Quantum bond vibrations in a C₂₂H₁₆²⁺ skeleton with one six-membered ring, one seven-membered ring and two eight-membered rings

In a Su–Schrieffer–Heeger model without Coulomb terms, 20 π electrons in all, each of spin ½, move on 22 carbon atoms, bonded along 1–2–3–4–5–6–7–8–1, 3–17–16–15–14–13–12–4, 5–9–10–11–12, 9–22–21–20–19–18–10. The one-electron matrix h has −t on each of the 25 bonds, and each t is the coordinate of its own untruncated oscillator, with the potential (t − 1)²/κ and the quantum ω. In units of an unstrained bond's hopping, κ = 0.8 and ω = 0.05. Enclose the ground energy E, counted from the free oscillators' zero-point energy.

Bounds are rounded outwards (lower ones down, upper ones up), and both terms of a bond's energy are rounded so as to lower it. The tables' gaps come from the printed numbers.

At t = 1, det(x + h) = x²² − 25x²⁰ + 266x¹⁸ − 1580x¹⁶ − 2x¹⁵ + 5763x¹⁴ + 32x¹³ − 13344x¹² − 202x¹¹ + 19531x¹⁰ + 642x⁹ − 17355x⁸ − 1074x⁷ + 8530x⁶ + 880x⁵ − 1891x⁴ − 268x³ + 103x² + 8x − 1. The occupied Hückel levels are −2.492, −2.076, −1.859, −1.701, −1.520, −1.499, −1.322, −1.144, −0.729, −0.213, which before rounding give −29.108. A Lewis structure that doubles 1–2, 3–4, 5–6, 7–8, 9–22, 10–11, 12–13, 14–15, 16–17, 18–19, at t = 1.8, gives E ≤ −10·2.8 = −28.

At any geometry the electrons' energy is at least −tr|X| − 2μ, with X = h − μ, and tr|X| ≤ tr(A + XA⁻¹X)/2 for every matrix A > 0. That is quadratic in the t's, so H lies above a set of softened harmonic oscillators. For μ = 0 and a diagonal A, each atom adds −A/2. A bond gains −ct², with c the mean of 1/A on its two atoms, and its ground energy is −c/(1 − κc) + (ω/2)(√(1 − κc) − 1).
A = 2.3, as in McClelland's bound, gives E ≥ −22·1.15 − 25(0.6667 + 0.0049) = −42.09. Better, take A = 2.2 on the 16 atoms with two bonds and 2.6 on the six atoms with three bonds:
twelve bonds of type 2–2: c = 5/11, 1 − κc = 7/11, energy −0.7143 − 0.0051
eight bonds of type 2–3: c = 60/143, 1 − κc = 95/143, energy −0.6316 − 0.0047
five bonds of type 3–3: c = 5/13, 1 − κc = 9/13, energy −0.5556 − 0.0042
So E ≥ −(16·2.2 + 6·2.6)/2 − 12·0.7194 − 8·0.6363 − 5·0.5598 = −41.9222.

From above, relaxing the bonds to t = 1 + κp, with p the bond order, moves the levels to −3.56, −3.04, −2.75, −2.55, −2.25, −2.21, −1.91, −1.72, −1.11, −0.53, at an elastic cost of 7.119. From the unrounded levels, that determinant gives E ≤ −36.149, and mixing in states with one phonon and one electron–hole pair gives E ≤ −36.202 (50 ms). The unrounded levels' HOMO–LUMO gap goes from 0.138 to 0.459. The tables give upper minus lower bound relative to the upper bound's gain over Hückel, here 7.094. The choice A = |X|, with μ at the Fermi level, makes the inequality exact at one geometry. At the relaxed one its diagonal is 1.98, 1.79, 2.23, 2.11, 2.22, 1.84, 1.98, 1.83, 2.23, 2.29, 1.84, 2.28, 1.87, 1.98, 1.88, 1.97, 1.82, 1.89, 2.00, 1.93, 2.00, 1.91. The first two rows are worked above, and the last bound is a separate certificate with a full matrix A.
A | E ≥ | gap
a number | −42.09 | 83%
by number of bonds | −41.9222 | 81%
|X| with every t ≈ 1.46 | no bound: the oscillators are unstable | undefined
|X| at the relaxed geometry | no bound: the oscillators are unstable | undefined
optimized (0.6 s) | −36.478 | 3.9%

The optimized A leaves frequencies of 0.06 to 0.83 times ω. Against the determinant it loses 0.329, 20% of that in the potential's minimum and 80% in zero-point energy, while the phonon admixture gains 0.053. Uncertified:
bonds | Hückel p | relaxed t | mean t in the lower bound
1–2 | 0.64 | 1.49 | 1.51
1–8 | 0.64 | 1.55 | 1.50
2–3 | 0.55 | 1.44 | 1.43
3–4 | 0.35 | 1.21 | 1.28
3–17 | 0.66 | 1.56 | 1.49
4–5 | 0.61 | 1.54 | 1.48
4–12 | 0.51 | 1.41 | 1.40
5–6 | 0.47 | 1.31 | 1.37
5–9 | 0.48 | 1.38 | 1.38
6–7 | 0.70 | 1.63 | 1.57
7–8 | 0.57 | 1.40 | 1.44
9–10 | 0.50 | 1.41 | 1.40
9–22 | 0.57 | 1.45 | 1.46
10–11 | 0.52 | 1.41 | 1.43
10–18 | 0.57 | 1.45 | 1.44
11–12 | 0.66 | 1.56 | 1.53
12–13 | 0.43 | 1.28 | 1.32
13–14 | 0.77 | 1.67 | 1.62
14–15 | 0.52 | 1.34 | 1.40
15–16 | 0.72 | 1.63 | 1.56
16–17 | 0.55 | 1.39 | 1.46
18–19 | 0.65 | 1.53 | 1.54
19–20 | 0.64 | 1.51 | 1.49
20–21 | 0.62 | 1.49 | 1.50
21–22 | 0.67 | 1.54 | 1.53

one change | range of relaxed t | E ≥, relaxed A | E ≥, optimized A | E ≤ | gap
ω = 0.03 | as above | unstable | −36.373 | −36.181 | 2.7%
ω = 0.3 | as above | unstable | −37.630 | −36.415 | 17%
ω = 0.5 | as above | unstable | −38.416 | −36.549 | 25%
ω = 1 | as above | unstable | −40.159 | −36.809 | 44%
κ = 0.1 | 1.03 to 1.08 | −30.041 | −30.038 | −29.989 | 5.6%
κ = 0.2 | 1.06 to 1.16 | −30.969 | −30.960 | −30.872 | 5.0%
κ = 0.3 | 1.09 to 1.24 | −31.895 | −31.878 | −31.756 | 4.6%
κ = 1.2 | 1.29 to 2.05 | unstable | −40.234 | −39.794 | 4.1%
κ = 1.5 | 1.35 to 2.34 | unstable | −43.110 | −42.509 | 4.5%